Bose–Bose mixture on the square lattice at filling 3/4 + 1/4

Each site of the infinite square lattice holds any number of bosons a and b, with n = n_a + n_b. A site has 4 neighbours.
H = −Σ_⟨ij⟩ K_ij + Σ u_i, with K_ij = a_i†a_j + b_i†b_j + h.c. and u = 8n_a(n_a − 1) + 8n_b(n_b − 1) − 8n_a n_b.
Bound e, the lowest energy per site at mean density ⟨n_a⟩ = 3/4 and ⟨n_b⟩ = 1/4.

Bounds and percentage ranges are rounded outwards (lower ends down, upper ends up). Gaps and other percentages come from the printed numbers.

Anderson's bound writes H as a sum of overlapping cluster Hamiltonians h, each at least its lowest level. A chemical potential handles the density: replacing u by v = u + 2.74n_a + 8.94n_b shifts e by 4.29. Each h conserves N = Σ n, so small N can be diagonalized (levels at or near the minimum are rounded down, to certified floors). For the tail of large N, h is bounded by a sum of one-site floors, since ±K_ij ≤ n_i + n_j, and minimizing over the composition gives u ≥ 2n² − 8n. Of the coefficients of n_a and n_b, the lower is used for n.
A bond has h = −K₁₂ + ¼(v₁ + v₂). On |a, b⟩, |ab, 0⟩ (symmetrized) it is [2.92, −2; −2, 0.92]. For N = 0…5 the lowest levels, with their (N_a, N_b), are 0, −0.315 (1, 0), −0.3161 (1, 1), −0.3161 (2, 1), 0.14 (2, 2), 1.315 (3, 2), and none is below 2.988 from there to N = 9. For whole n the floor is 0.5n² − 2.315n ≥ 3n − 14.075 on each end, so h ≥ 3N − 28.15, which is at least 1.85 from N = 10 on. So e ≥ −4.29 + 2 × (−0.3161) ≥ −4.923.

Trial states bound e from above. The best Gutzwiller product of one-site states that was found has probabilities P(0), P(1), … ≈ 0.272, 0.486, 0.213, 0.028, 0.001, <0.001, … with |⟨a⟩| = 0.67 and |⟨b⟩| = 0.45. From its unrounded amplitudes, on-site energy −1.167 and hopping −2.613 give e ≤ −3.780. Products of clusters of 2 sites, holding 1/4 of the bonds, give −3.814. Those of 3 sites, holding 1/3 of the bonds, give −3.826.

In the table, a cluster's bonds first have equal weights within a class, each with its share of its ends. Then each u, n_a, n_b and bond gets its own weight. The chemical potential is optimized for every entry. Sectors up to the listed N are certified one by one, on symmetric states, which hold the lowest level by Perron–Frobenius. Gaps from the reweighted bounds to −3.826 are relative to T = 2.64, the size of the hopping energy in the cluster product.
clusters | sites | N ≤ | states in the largest sector | e ≥ (equal) | e ≥ (reweighted) | gap | seconds
bonds | 2 | 18 | 50 | −4.922 | −4.922 | 42% | 0.5
pairs of adjacent bonds | 3 | 19 | 1830 | −4.489 | −4.486 | 25% | 9
4-rings | 4 | 20 | 10562 | −4.429 | −4.429 | 23% | 21

At the optimum the 4-site cluster has N = 4, and P(n) ≈ 0.266, 0.492, 0.218, 0.024, <0.001, …, against 0.271, 0.487, 0.214, 0.027, 0.001, <0.001, … in the cluster product. Thus −4.429 ≤ e ≤ −3.826, and the Gutzwiller bound is too high by 1.7% to 25% of T.

With the hopping scaled by s, using reweighted bonds:
s | e ≥ | Gutzwiller e ≤
1/4 | −2.579 | −2.289
1/2 | −3.284 | −2.674
3/4 | −4.075 | −3.173
5/4 | −5.805 | −4.471
3/2 | −6.714 | −5.224
2 | −8.580 | −6.851
As e is concave in s, the true hopping energy at s = 1 is at least (−8.58 + 3.826)/1 = −4.754 and at most (−3.826 + 2.579)/0.75 < −1.662.